Weighted clusters for the spin-1/2 Heisenberg model on a modulated face-centred cubic lattice, J = (−1, 0.4)

Spins 1/2 sit on an infinite face-centred cubic lattice with a periodic pattern of couplings. Its 3D cell has four sites (A1 to A4), and A2(0,1,0) is A2 shifted by (0,1,0) cells. Each cell's 24 bonds form two symmetry classes:
class 1, J₁ = −1: A1–A2, A1–A2(0,1,0), A1–A3, A1–A3(1,0,0), A1–A4(1,0,0), A1–A4(1,0,−1), A2–A3, A2–A3(0,0,1), A2–A4(0,−1,0), A2–A4(1,−1,0), A3–A4(0,0,−1), A3–A4(0,−1,−1) (making a connected net)
class 2, J₂ = 0.4: A1–A2(0,0,−1), A1–A2(0,1,−1), A1–A3(0,1,0), A1–A3(1,1,0), A1–A4, A1–A4(0,0,−1), A2–A3(1,0,0), A2–A3(1,0,1), A2–A4, A2–A4(1,0,0), A3–A4, A3–A4(0,−1,0) (making a connected net)
H = Σ J Sᵢ·Sⱼ counts each bond once, with ħ = 1. Bound the ground-state energy per site, e.

Bounds are rounded outwards (lower ones down, upper ones up), and a tiny safety margin can shift even round values. Unless stated otherwise, gaps and percentages come from the printed numbers.

Let c₁, c₂ be the means of ⟨S·S⟩ over each class. Then e = −3c₁ + 1.2 c₂. Adding angular momenta shows −c₁ ≥ −1/4 on a bond and 3c₂ ≥ −3/4 on a triangle (A1, A2(0,0,−1), A4(0,0,−1)). Multiplying by 3 and 0.4 and summing gives e ≥ −1.0500.

Any state bounds e from above. These repeat a unit along the given cell vectors, perhaps with commuting or disjoint gates on top, so that interval arithmetic can evaluate them on the infinite lattice.
optimized unit | repeated by | e ≤
twelve unentangled spins | (1,0,0) (0,1,0) (0,0,3) | −0.4524
four spins with 24 commuting gates exp(−iθSᶻSᶻ), one a bond, in local axes | (1,0,0) (0,1,0) (0,0,1) | −0.45 + 10⁻⁶
one 16-site cluster | (1,1,1) (1,1,−1) (1,−1,1) | −0.45 + 10⁻⁶
one 16-site cluster joined by four 4-site gates | (1,1,−1) (1,0,1) (1,−1,−1) | −0.45 + 10⁻⁶

For Anderson's cluster bound, spread one cell's total couplings, −12 for c₁ and 4.8 for c₂, over the matching terms in a cluster, to make an operator W. Averaged over its symmetry copies, ⟨W⟩ = 4e in the ground state, so e ≥ λ/4 for its lowest eigenvalue λ. The weights can be tuned, and other terms added with weights that cancel over equivalent places, since neither changes that average. These are five of 46 clusters tried with tuned weights, each the best trade-off of bound and simplicity in its size range, except V, picked as a weaker contrast:
I, A1 with three of its twelve neighbours: A1, A2, A3(1,0,0), A4(1,0,0)
II, a triangle with five of its 22 neighbours: A1, A3, A2(0,0,−1), A3(1,0,0), A1(0,−1,0), A2, A4(0,0,−1), A4(0,−1,0)
III, a square with seven of its 26 neighbours: A1, A2, A1(0,−1,0), A2(0,0,−1), A3, A3(1,0,0), A4(0,−1,−1), A4(0,−1,0), A4(0,0,−1), A4, A4(1,0,0)
IV, A1 with its twelve neighbours: A1, A2, A3(1,0,0), A4(1,0,0), A3, A2(0,1,0), A4(1,0,−1), A4, A2(0,0,−1), A3(1,1,0), A3(0,1,0), A4(0,0,−1), A2(0,1,−1)
V, a class-1 triangle with ten of its 22 neighbours: A1, A2, A3, A4, A1(0,−1,0), A2(0,0,−1), A3(1,0,0), A4(1,−1,0), A4(1,0,−1), A4(0,−1,−1), A1(−1,0,0), A2(0,1,0), A3(0,0,1)

The table has certified lower bounds on e, with the number of free weights in brackets. The gap is from a row's best bound to the best trial state's energy, relative to that energy's magnitude, 0.4524.
cluster | sites | bonds by class | equal weights | tuned weights | added pair terms | added four-site terms | gap | seconds
I | 4 | 3+3 | −0.5501 | none free | none free | none free | 22% | <0.1
II | 8 | 8+10 | −0.6137 | −0.5331 (16) | −0.5323 (21) | −0.5268 (113) | 16% | 0.6
III | 11 | 11+16 | −0.7046 | −0.5254 (25) | −0.5251 (45) | not run | 16% | 3
IV | 13 | 18+18 | −0.7419 | −0.5186 (10) | −0.5157 (17) | not run | 14% | 10
V | 13 | 18+12 | −0.7740 | −0.6402 (8) | −0.6239 (14) | not run | 38% | 8
On IV, tuned weights close 77% of the gap from −0.7419 and added pair terms 1.0%. The 11 sites of III beat the 13 of V by 0.0988.

Number the sites of IV from 1 to 13. Each row's terms share its weight evenly.
for | terms | equal weight | mean in a ground state of that W | tuned weight
c₁ | 1–2, 1–3, 1–4 | −2 | 0.201 | −2.838
c₁ | 1–5, 1–6, 1–7 | −2 | 0.203 | −3.376
c₁ | 2–5, 3–7, 4–6 | −2 | 0.243 | −0.06
c₁ | 5–9, 6–8, 7–10 | −2 | −0.001 | −2.821
c₁ | 5–12, 6–11, 7–13 | −2 | 0.210 | −2.856
c₁ | 11–12, 11–13, 12–13 | −2 | 0.248 | −0.049
c₂ | 1–8, 1–9, 1–10 | 0.8 | −0.228 | 1.36
c₂ | 1–11, 1–12, 1–13 | 0.8 | 0.240 | 1.425
c₂ | 2–3, 2–4, 3–4 | 0.8 | 0.109 | 0.959
c₂ | 2–8, 3–9, 4–10 | 0.8 | −0.498 | 0.014
c₂ | 5–8, 6–10, 7–9 | 0.8 | −0.384 | 0.05
c₂ | 8–11, 9–12, 10–13 | 0.8 | −0.188 | 0.992
Equal weights let c₂ be −0.498 on 2–8 but 0.240 on the equivalent 1–11. Tuning gives these two terms the weights 0.0047 and 0.48, and both means become −0.141 in a mixture of the tuned W's lowest states. For total Sᶻ = 3/2, 5/2, 7/2, 9/2, 11/2, W's lowest levels are −2.0746, −2.0746, −2.0746, −2.0502, −1.9597, and no other sector goes below the least of them. With these rounded weights, interval Cholesky factorization proves W ≥ −2.0746, so e ≥ −0.5187. The table's −0.5186 comes from a separate certificate, with the weights tuned to seven decimals.

That optimum still tells apart operators that the lattice makes equivalent. Added terms equalize the sets (a), (b) and (c) in turn, each the best of up to four tried, using five of the seven further free weights.
set | added terms | mean just before its turn | weight
(a) | S·S on 5–6, 5–7, 6–7 | 0.058 | 0.116
(a) | S·S on 5–13, 6–12, 7–11 | 0.002 | −0.116
(b) | S·S on 2–7, 3–6, 4–5 | 0.055 | 0.11
(b) | S·S on 2–12, 3–13, 4–11 | −0.035 | −0.11
(c) | S·S on 2–6, 3–5, 4–7 | 0.036 | 0.098
(c) | S·S on 2–9, 3–10, 4–8 | −0.025 | −0.08
(c) | S·S on 5–11, 6–13, 7–12 | −0.005 | −0.042
(c) | S·S on 8–12, 9–13, 10–11 | 0.010 | 0.024
The twelve earlier weights are now −3.421, −3.613, 0.18, −2.542, −2.609, 0.005, 1.345, 1.514, 1.013, 0.022, 0.002, 0.904. With this rounding, W ≥ −2.0656, so e ≥ −0.5164, a gain of 0.0023. With unrounded weights, the three steps bring 29%, 31% and 40% of the gain. The table's −0.5157 comes from a separate certificate, with all 17 free weights tuned to seven decimals.

The best lower bound is the table's entry for IV with added pair terms, whose certificate isn't printed. So −0.5157 ≤ e ≤ −0.4524. Diagonalizing 16 sites with periods (1,1,1) (1,1,−1) (1,−1,1) gives an uncertified −0.4574.
uncertified mean | optimum of cluster IV | best trial state | difference × coefficient in e
c₁ | 0.1160 | 0.1741 | −0.1743
c₂ | −0.1397 | 0.0582 | 0.2375
The last column adds up to 0.0632, which differs from cluster IV's gap of 0.0633 owing to rounding.

Retuning cluster IV, without added terms, at other values of J₂ gives these bounds, beside its uncertified means:
J₂ | e ≥ | c₁ | c₂
−0.2 | −0.9001 | 0.25 | 0.25
0 | −0.7501 | 0.25 | 0.25
0.2 | −0.6001 | 0.25 | 0.25
0.6 | −0.6265 | 0.09 | −0.20
0.8 | −0.7466 | 0.09 | −0.20
1.2 | −0.9946 | 0.08 | −0.21
Used as a trial state at another J₂, the original ground state has energy e + (3c₂)(J₂ − 0.4), which can't be below that row's bound. Since e ≤ −0.4524, J₂ = 1.2 gives c₂ ≥ (−0.9946 + 0.4524)/2.4 ≥ −0.226 and J₂ = 0.2 gives c₂ ≤ (−0.6001 + 0.4524)/(−0.6) ≤ 0.247.